Testing whether energies add for a Coulomb-plus-linear potential in three dimensions

A particle in three dimensions has H = −∇² + V with V = r − 6/r (ħ²/2m = 1). E₀ is its lowest energy. The ground state has no node, so work among radial states. Here ∇²ψ = ψ″ + 2ψ′/r, with weight r². Let e₁ and e₂ be the corresponding energies with V replaced by V₁ = −6/r and by V₂ = r. Prove or refute the claim E₀ ≥ e₁ + e₂.

Adding the two Hamiltonians counts the kinetic energy twice, so the claim is not automatic. For real W(r), integrating ‖ψ′ + Wψ‖² by parts gives H = A†A + U, with A = d/dr + W and U = V + div W − W², where div W = W′ + 2W/r (it is enough to treat ψ that vanish near r = 0). As A†A ≥ 0, H ≥ inf U, and a number lies under U if the difference can be written with no negative term.

For V₁. With W = a, U = −a² + (2a − 6)/r, and inf U is largest near a = 3.00. For W = 3,
  div W = 6/r and W² = 9
  U = −9
so e₁ ≥ −9.

For V₂. With W = a, U = r − a² + 2a/r, and inf U is largest near a = 0.794. For W = 1,
  div W = 2/r and W² = 1
  U = r − 1 + 2/r
  r(U − 9/5) = r² − 14r/5 + 2 = (r − 7/5)² + 1/25 ≥ 0
so e₂ ≥ 9/5 = 1.8.

For V. The state ψ = e^(−ar) has ⟨rⁿ⁺¹⟩/⟨rⁿ⟩ = (n + 3)/(2a), and kinetic energy a². So ⟨H⟩ = a² + 3/(2a) − 6a, which has a minimum near a = 3.08, and a = 3 gives E₀ ≤ 9 + 1/2 − 18 = −17/2 = −8.5.

So E₀ ≤ −8.50 < −7.20 ≤ e₁ + e₂, and the claim is false. Numerically (uncertified) e₁ ≈ −9.000, e₂ ≈ 2.338 and E₀ ≈ −8.509, so the sum is off by 19% of the kinetic energy (9.48).